⁵¹Mn in the f7/2–p3/2 shell model with a quadrupole force, spin 1/2

⁵¹Mn is modelled as five protons and six neutrons outside an inert ⁴⁰Ca core, in the finite basis of the orbits 0f7/2 and 1p3/2 at ε = 0 and 2.1 MeV. They interact only through the force −0.06 MeV·(r₁r₂/b²)² P₂(cos θ₁₂) between distinct nucleons, for oscillator orbitals of length b. Bound E, the lowest of the 1,979 levels with spin I = 1/2.

Bounds are rounded outwards (lower ones down, upper ones up). Gaps come from the printed numbers, and each set of other percentages is rounded to sum to 100%, counting any unlisted rest.

Diagonal elements of the interaction V, in MeV:
f7/2–f7/2, J = 0…7: −0.289, −0.234, −0.135, −0.014, 0.096, 0.152, 0.096, −0.135
f7/2–p3/2, J = 2…5: −0.167, 0.027, 0.243, −0.297 (T = 0) and −0.180, 0.089, 0.058, 0.135 (T = 1)
p3/2–p3/2, J = 0…3: −0.243, −0.049, 0.146, −0.049
Between J = 0 pairs in f7/2, p3/2, V ≈ [−0.289, −0.305; −0.305, −0.243].

Average over all determinants of protons (f7/2)⁵, neutrons (f7/2)⁶. Pair counts times means of the unrounded V, isospin 0 then 1, are 16.875·(−0.0321) + 38.125·0.0413 for f7/2–f7/2. With Σε = 0, this centroid, taken without regard to spin, is 1.03.

H is the sum over 55 pairs of V + (ε₁ + ε₂)/10, whose lowest eigenvalues, with their (J, T), are at least −0.441 (0, 1), −0.336 (1, 0), −0.266 (2, 1) and −0.244 (5, 0). So E ≥ 55·(−0.441) ≥ −24.26. By Sasaki's bound one pair state holds at most (11 − 1)/2 = 5 pairs, so filling the multiplets gives E ≥ 15·(−0.441) + 15·(−0.336) + 25·(−0.266) ≥ −18.31.

Minimizing ⟨H⟩ over two-body density matrices that obey necessary conditions gives a lower bound. Coupled to good angular momentum, the matrix has 30 entries, with ⟨I²⟩ = 3/4 and ⟨T²⟩ ≥ 3/4. D, Q and G require ⟨O†O⟩ ≥ 0 for O = aa, a†a† and a†a, and T1 and T2 require ⟨O†O + OO†⟩ ≥ 0 for a†a†a† and a†a†a, in blocks labelled by the rank and isospin of O. Where a row's optimum clearly violates a block not yet imposed, one is named.
conditions | blocks, largest size | E ≥ | gap | violated eigenvalue | time
D | 12, 3 | −13.62 | 1220% | G(1, 0): −2.6 | 20 ms
DQ | 24, 3 | −13.45 | 1205% | G(1, 0): −3.4 | 30 ms
DG | 28, 4 | −3.77 | 332% | Q(5, 0): −0.047 | 40 ms
DQG | 40, 4 | −3.69 | 325% | T2(9/2, 1/2): −0.21 | 50 ms
+T1 | 58, 12 | −2.64 | 231% | T2(9/2, 1/2): −0.045 | 0.1 s
+T2 | 79, 34 | −2.18 | 189% | – | 0.3 s
From above, diagonalization (56,365 states, 23 s) gives −0.08. So −2.18 ≤ E ≤ −0.08 MeV, with the lower bound from the +T2 row, whose own certificate isn't printed. Gaps to that upper bound are shares of 1.11 MeV, the trial state's gain below the centroid.

In the trial state, the DQG certificate's squares make up its gap of 3.61 MeV (G 81%, Q 11%, D 8%). Of its 16 G blocks, these matter most. Listed, from unrounded values, are the lowest eigenvalue at the DQ optimum, the MeV lost if the block is dropped, its squares' value in the trial state, and the main transitions in its leading square.
block | eigenvalue | loss | value | transitions
(1, 1) | −1.80 | 0.60 | 0.35 | 62% f7/2→f7/2, 38% p3/2→p3/2
(3, 0) | −3.38 | 0.52 | 0.59 | 50% p3/2→f7/2, 31% f7/2→f7/2, 18% p3/2→p3/2
(4, 0) | −2.34 | 0.38 | 0.26 | 69% p3/2→f7/2, 26% f7/2→f7/2, 5% f7/2→p3/2
(2, 0) | −2.34 | 0.28 | 0.17 | 77% p3/2→f7/2, 11% f7/2→f7/2, 10% f7/2→p3/2
(5, 0) | −2.34 | 0.26 | 0.22 | 72% p3/2→f7/2, 18% f7/2→f7/2, 10% f7/2→p3/2
(2, 1) | −0.49 | 0.25 | 0.22 | 63% p3/2→f7/2, 21% f7/2→f7/2, 16% p3/2→p3/2
(3, 1) | −0.88 | 0.21 | 0.28 | 48% p3/2→f7/2, 30% p3/2→p3/2, 19% f7/2→f7/2
(5, 1) | −0.49 | 0.094 | 0.45 | 81% p3/2→f7/2, 10% f7/2→p3/2, 9% f7/2→f7/2

The orbits' occupations (uncertified), and the number of pairs in the fullest J = 0 isotriplet:
optimum | f7/2 | p3/2 | pairs
DQ | 8.00 | 3.00 | 31.40
DQG | 9.61 | 1.39 | 1.28
+T1 | 10.43 | 0.57 | 2.56
+T2 | 10.40 | 0.60 | 1.97
diagonalization | 10.66 | 0.34 | 1.50

With ⟨H⟩ ≤ −0.08 added, the last rung proves that the lowest state has, on average, 8.67 to 11.00 nucleons in f7/2 and 0.00 to 2.33 in p3/2.